Ground state of 21 particles with the logarithmic repulsion −ln r on an open cylinder

21 identical classical particles lie on the cylinder ρ = 1, 0 ≤ z ≤ 2 (ρ is the distance from the z axis). Each of the 210 pairs adds v = −ln r, with r the straight-line distance. Enclose the lowest energy E₀ over all configurations.

Bounds are rounded outwards (lower ones down, upper ones up). Gaps come from the printed bounds.

The tangent in r² at r = 2.05 gives v ≥ −0.21784 − 0.11898r² (rounded outwards). All points lie in a ball of squared radius 2, so Σ_pairs r² ≤ 882, and E₀ ≥ −150.7. A regular 21-gon at ρ = 1 has the distances 0.298, 0.59, 0.868, 1.127, 1.36, 1.564, 1.732, 1.862, 1.95, 1.994. Unrounded, they give v = 1.21, 0.528, 0.142, −0.119, −0.308, −0.447, −0.549, −0.622, −0.668, −0.690, so E₀ ≤ −31.9.

The best of 600 numerical descents (point group C1), with its particles grouped by place on the meridian, and with distances and energies from the unrounded positions:
particles | ρ | z | azimuths φ (°) | nearest r | Σv within
10 | 1 | 0 | 4 40 76 112 148 184 220 256 292 328 | 0.618 | −11.5129
11 | 1 | 2 | 0 33 65 98 131 164 196 229 262 295 327 | 0.563 | −13.1884
Pairs between rows add −96.9511. The total, verified and rounded up, gives E₀ ≤ −121.6524.

Let K(x, x′) = Σ_m K_m(s, s′) cos m(φ − φ′), s being the place on the meridian. If each K_m is a positive semidefinite form in a few functions of s, then Σ_ij K, with i = j included, is a sum of squares. Subtracting it and sharing the one-body terms among the pairs gives E₀ ≥ 210 min [v − 2K(x, x′) + W(x) + W(x′)] with W = −K(x, x)/20. With functions adapted to the trial configuration above, a semidefinite program picks K at sampled positions, and the minimum is then bounded rigorously on small cells that cover all positions. Its dual, the relaxed optimum, is a pair distribution that no configuration need have. The table gives its (uncertified) particle count and mean z in zones cut midway between the rows above. Gaps are relative to 21a|v′(a)| = 21.0, with a = 0.563 the median nearest distance.
functions for m = 0, 1, … | relaxed optimum | lower bound | gap | seconds
4 2 2 | 10.51 at 0.03, 10.49 at 1.97 | −128.86 | 34% | 6.4
5 3 3 2 2 | 10.5 at ≈0, 10.5 at 2 | −123.35 | 8.1% | 8.6
6 5 4 4 4 3 2 | 10.5 at ≈0, 10.5 at 2 | −122.131 | 2.3% | 8.5
8 7 7 6 6 5 5 4 3 2 | 10.5 at ≈0, 10.5 at 2 | −121.863 | 1.0% | 9.5
11 9 9 9 9 8 8 8 7 6 5 4 2 | 10.5 at ≈0, 10.5 at 2 | −121.8606 | 0.99% | 11

A harmonic costs nothing on a thin ring where its own sum vanishes. On the trial's largest row, the unrounded angles give Σ_ij cos m(φ − φ′) = 0, 0, 0, 0, 0, 0, 0, 0, 0, 0, 121, 0 for m = 1 to 12. Of the best kernel's gap of 0.2082 (with shares from unrounded values), 95% is the trial's Σ_ij K, led by m = 0 (95%). Passing from sampled positions to whole cells loses 1%, and the rest is pairs above the minimum.

The number n of particles with z < 1 is 10 in the trial and 10.5 in the best kernel's relaxed optimum. Once n is fixed, pairs with two, one or no particles there can have separate minima. For n = 10 a new kernel gives 45 × (−0.6163488) + 110 × (−0.5866139) + 55 × (−0.534389) ≥ −121.6547. One more kernel is made for n = 0 to 9 together and one for n = 11 to 21 together (27 s in all), and each n takes the best bound from any kernel, the earlier ones included:
n | E, at least
0 to 7 | −117.0192
8 | −118.4834
9 | −120.1535
10 | −121.6547
11 | −121.6541
12 | −120.8343
13 to 21 | −120.0388
Bounds above −121.6524 rule out all but n = 10 and 11 for a ground state. In all, −121.6547 ≤ E₀ ≤ −121.6524, a gap of 0.011% against the tangent's 138%.